BC¹⁰⁺ at a bond length of 1: a moment bootstrap for the energy, and which identities to add

An electron moves around two fixed nuclei on the z axis: A, of charge 6, at z = −0.5, and B, of charge 5, at z = 0.5. Its distances are a from A and b from B. E is the ground-state energy. In atomic units, without the constant Coulomb energy between A and B,
  H = −∇²/2 + V, with V = −6/a − 5/b.
A large variational calculation gives E ≈ −23.0700 (computed), and the continuum starts at 0. The task is to prove a lower bound without a basis set.

Use the prolate spheroidal coordinates λ = a + b and μ = a − b, and let p = λ² − μ², so that λ ≥ 1, −1 ≤ μ ≤ 1 and V = 2μ/p − 22λ/p. The lowest state is unique and has no nodes, so it is a function of λ and μ. With Δ = ∇²,
  |∇λ|² = 4(λ² − 1)/p, |∇μ|² = 4(1 − μ²)/p, ∇λ·∇μ = 0, Δλ = 8λ/p, Δμ = −8μ/p.

Let ψ be the lowest state, ⟨X⟩ the mean of X with weight |ψ|², and g = ∇ ln ψ. For any function f, ⟨f(H − E)⟩ = 0, which after integrating by parts reads
  ⟨f|g|²/2 + f(V − E) − Δf/4⟩ = 0.
For any vector field Y, integrating by parts gives
  ⟨Y·g + div Y/2⟩ = 0,
where div(h∇v) = ∇h·∇v + hΔv. Here Y and ∇f must stay bounded near the charges, have no jumps, and grow at most like a power, so that no boundary term is left. The bootstrap keeps a few of these identities, forgets that they come from a wave function, and allows any probability distribution of the configuration and of g that satisfies them. The bound is the lowest energy of any allowed distribution. An identity that this distribution already satisfies can't improve it alone. One that it violates may not either, if other distributions tie with it. To prove a bound, add the identities with multipliers, so that f and Y become sums. Completing the square in g gives
  ⟨f(V − E) − Δf/4 + div Y/2 − |Y|²/(2f)⟩ ≤ 0, provided that f ≥ 0.
So if the function in these brackets is nowhere negative with E₀ in place of E, then (E − E₀)⟨f⟩ ≥ 0, and E ≥ E₀. “Proved” means that this was verified rigorously for all configurations by Bernstein subdivision. Proved bounds are rounded down, and the gaps and their percentages come from the bounds and E as printed. Limits are for ε → 0⁺, and a vanishing probability can still add to a mean that is large there. The distributions are rounded, so they meet even the kept identities only to within about 3% of their terms.

Each round scans a list of 16 simple identities for single additions, taking each f with its matching Y. It also looks for groups, by adding all the identities up to some degree and, if they gain, dropping the least useful in turn. It sets aside additions that gain too little, are numerically doubtful, or would bring more than 6 new identities or 17 in all. Of the rest it keeps the one with the largest estimate of ln(old gap/new gap)/(n + 1), even if another has a better bound. Here n is the number of identities added, and the gap is to the computed E. Any other additions shown are picked afterwards, and only if their bounds are worse and don't nearly tie. The tests on the distributions also come afterwards, and play no part in the choice.

Start with (1) and (2):
  (1) f = 1: ⟨|g|²⟩/2 + 2⟨μ/p⟩ − 22⟨λ/p⟩ − E = 0.
  (2) Y = ∇λ: ⟨∇λ·g⟩ + 4⟨λ/p⟩ = 0.
With f = 1 and Y = 6∇λ, E ≥ −72 is proved, which leaves a gap of 49 to the computed E.
The allowed distribution with the lowest energy is about this one (computed), which no wave function has:
  probability 1 at λ = 1/ε + 1, μ = 0 (far away, in the midplane), with g = −6∇λ
  probability 12ε at λ = 1, μ = ε − 1 (at A), with g = −6∇λ

Round 1. Some of the candidate identities, tested on this distribution with E = −72:
  (3) Y = ∇μ: ⟨∇μ·g⟩ − 4⟨μ/p⟩ = 0.
    Here the left side is 0 + 24.0 ≈ 24.0.
  (4) Y = μ∇μ: ⟨μ∇μ·g⟩ + 2⟨1/p⟩ − 6⟨μ²/p⟩ = 0.
    Here the left side is 0 + 12.0 − 36.0 ≈ −24.0.
  (5) Y = λ∇μ: ⟨λ∇μ·g⟩ − 4⟨λμ/p⟩ = 0.
    Here the left side is 0 + 24.0 ≈ 24.0.
  (6) Y = μ∇λ: ⟨μ∇λ·g⟩ + 4⟨λμ/p⟩ = 0.
    Here the left side is 0 − 24.0 ≈ −24.0.
Adding identities to those kept so far would give (computed):
  (3): E ≥ −60
  (4): E ≥ −26
  (5): E ≥ −61
  (6): no gain (meaning under about 1% of what is left to gain)
Keep (4). With f = 1 and Y = 3.3∇λ − 3μ∇μ, E ≥ −25.8 is proved, which leaves a gap of 2.7.
The allowed distribution with the lowest energy is about this one (computed), which no wave function has:
  probability 1 at λ = 1.162, μ = −0.86 (0.15 from A), with g = −3.3∇λ − 2.58∇μ

Round 2. Some of the candidate identities, tested on this distribution with E = −25.8:
  (6) as above.
    Here the left side is 6.51 − 6.55 ≈ −0.04.
  (7) f = λμ: ⟨λμ|g|²⟩/2 + 2⟨λμ²/p⟩ − 22⟨λ²μ/p⟩ − E⟨λμ⟩ = 0.
    Here the left side is −18.2 + 2.8 + 41.8 − 25.8 ≈ 0.6.
  (8) Y = λμ∇λ: ⟨λμ∇λ·g⟩ + 6⟨λ²μ/p⟩ − 2⟨μ/p⟩ = 0.
    Here the left side is 7.6 − 11.4 + 2.8 ≈ −1.0.
  (9) f = μ²: ⟨μ²|g|²⟩/2 − 2⟨1/p⟩ + 6⟨μ²/p⟩ − 22⟨λμ²/p⟩ + 2⟨μ³/p⟩ − E⟨μ²⟩ = 0.
    Here the left side is 13.4 − 3.3 + 7.3 − 31.0 − 2.1 + 19.1 ≈ 3.4.
  (10) Y = μ²∇λ: ⟨μ²∇λ·g⟩ + 4⟨λμ²/p⟩ = 0.
    Here the left side is −5.60 + 5.63 ≈ 0.03.
  (3) as above.
    Here the left side is −4.40 + 5.63 ≈ 1.23.
  (11) f = λ: ⟨λ|g|²⟩/2 − 2⟨λ/p⟩ − 22⟨λ²/p⟩ + 2⟨λμ/p⟩ − E⟨λ⟩ = 0.
    Here the left side is 21.1 − 3.8 − 48.6 − 3.3 + 30.0 ≈ −4.6.
  (12) Y = λ∇λ: ⟨λ∇λ·g⟩ + 6⟨λ²/p⟩ − 2⟨1/p⟩ = 0.
    Here the left side is −8.8 + 13.3 − 3.3 ≈ 1.2.
Adding identities to those kept so far would give (computed):
  (6): no gain
  (7) and (8): no gain
  (9) and (10): E ≥ −24.04
  (3): E ≥ −25.11
  (11) and (12): E ≥ −25.69
Keep (9) and (10). Leaving one of them out would give, for example (computed):
  (10) alone: no gain
  (9) alone: E ≥ −25.42
With f = 1 + 0.8μ² and Y = (3.2 + 2.5μ²)∇λ − 4.35μ∇μ, E ≥ −24.06 is proved, which leaves a gap of 0.99.
The allowed distribution with the lowest energy is about this one (computed), which no wave function has:
  probability 0.82 at λ = 1.17, μ = −0.7 (0.24 from A), with g = −3.18∇λ − 2.19∇μ
  probability 0.18 at λ = 1.17, μ = −1 (on the axis, 0.085 from A), with g = −3.17∇λ − 2.42∇μ

Round 3. Some of the candidate identities, tested on this distribution with E = −24.06:
  (13) f = μ: ⟨μ|g|²⟩/2 + 2⟨μ/p⟩ − 22⟨λμ/p⟩ + 2⟨μ²/p⟩ − E⟨μ⟩ = 0.
    Here the left side is −11.7 − 2.3 + 29.4 + 1.9 − 18.1 ≈ −0.8.
  (6) as above.
    Here the left side is 5.35 − 5.34 ≈ 0.01.
  (5) as above.
    Here the left side is −4.88 + 5.34 ≈ 0.46.
  (11) as above.
    Here the left side is 17.7 − 3.3 − 42.8 − 2.7 + 28.2 ≈ −2.9.
  (12) as above.
    Here the left side is −7.8 + 11.7 − 2.8 ≈ 1.1.
  (3) as above.
    Here the left side is −4.17 + 4.56 ≈ 0.39.
Adding identities to those kept so far would give (computed):
  (5), (6) and (13): E ≥ −23.49
  (11) and (12): E ≥ −24.00
  (3): E ≥ −23.77
  (5): E ≥ −23.81
Keep (5), (6) and (13). Leaving one of them out would give, for example (computed):
  (6) and (13) alone: E ≥ −23.97
  (5) and (13) alone: E ≥ −23.80
With f = 1 − 0.45μ + 0.3μ² and Y = (2.72 − 1.5μ + 1.4μ²)∇λ + (1.18λ − 3.195μ)∇μ, E ≥ −23.5 is proved, which leaves a gap of 0.43.
The allowed distribution with the lowest energy is about this one (computed), which no wave function has:
  probability 0.761 at λ = 1.19, μ = −0.7 (0.25 from A), with g = −3.05∇λ − 2.49∇μ
  probability 0.17 at λ = 1.153, μ = −1 (on the axis, 0.077 from A), with g = −3.21∇λ − 2.6∇μ
  probability 0.035 at λ = 1, μ = 0.79 (between A and B, 0.11 from B), with g = −2.9∇λ + 1.62∇μ
  probability 0.034 at λ = 1.7, μ = 1 (on the axis, 0.35 from B), with g = −3.08∇λ + 1.4∇μ

Round 4. Some of the candidate identities, tested on this distribution with E = −23.5:
  (14) f = λ²: ⟨λ²|g|²⟩/2 + 2⟨1/p⟩ − 6⟨λ²/p⟩ − 22⟨λ³/p⟩ + 2⟨λ²μ/p⟩ − E⟨λ²⟩ = 0.
    Here the left side is 23.1 + 2.9 − 12.0 − 51.9 − 2.8 + 33.8 ≈ −6.9.
  (15) Y = λ²∇λ: ⟨λ²∇λ·g⟩ + 8⟨λ³/p⟩ − 4⟨λ/p⟩ = 0.
    Here the left side is −10.0 + 18.9 − 6.8 ≈ 2.1.
  (3) as above.
    Here the left side is −3.95 + 4.00 ≈ 0.05.
  (7) as above.
    Here the left side is −12.4 + 2.3 + 30.3 − 17.5 ≈ 2.7.
  (8) as above.
    Here the left side is 5.28 − 8.25 + 2.00 ≈ −0.97.
  (12) as above.
    Here the left side is −8.2 + 12.0 − 2.9 ≈ 0.9.
  (11) as above.
    Here the left side is 19.1 − 3.4 − 43.9 − 2.4 + 28.1 ≈ −2.5.
Adding identities to those kept so far would give (computed):
  (14) and (15): no gain
  (3): E ≥ −23.46
  (7) and (8): no gain
  (3), (12) and (14): E ≥ −23.33
  (11) and (12): E ≥ −23.42
Keep (3), (12) and (14). Leaving one of them out would give, for example (computed):
  (3) and (14) alone: E ≥ −23.46
  (12) and (14) alone: E ≥ −23.40
With f = 1 − 0.503μ + 0.03λ² + 0.3μ² and Y = (2.736 + 0.47λ − 1.6μ + 0.9μ²)∇λ + (1.2 + 0.2λ − 3.374μ)∇μ, E ≥ −23.34 is proved, which leaves a gap of 0.27.
One more round was tried, but did not end in a better proved bound.

With 11 identities, the gap is 0.55% of the first one, and 1.2% of the binding energy.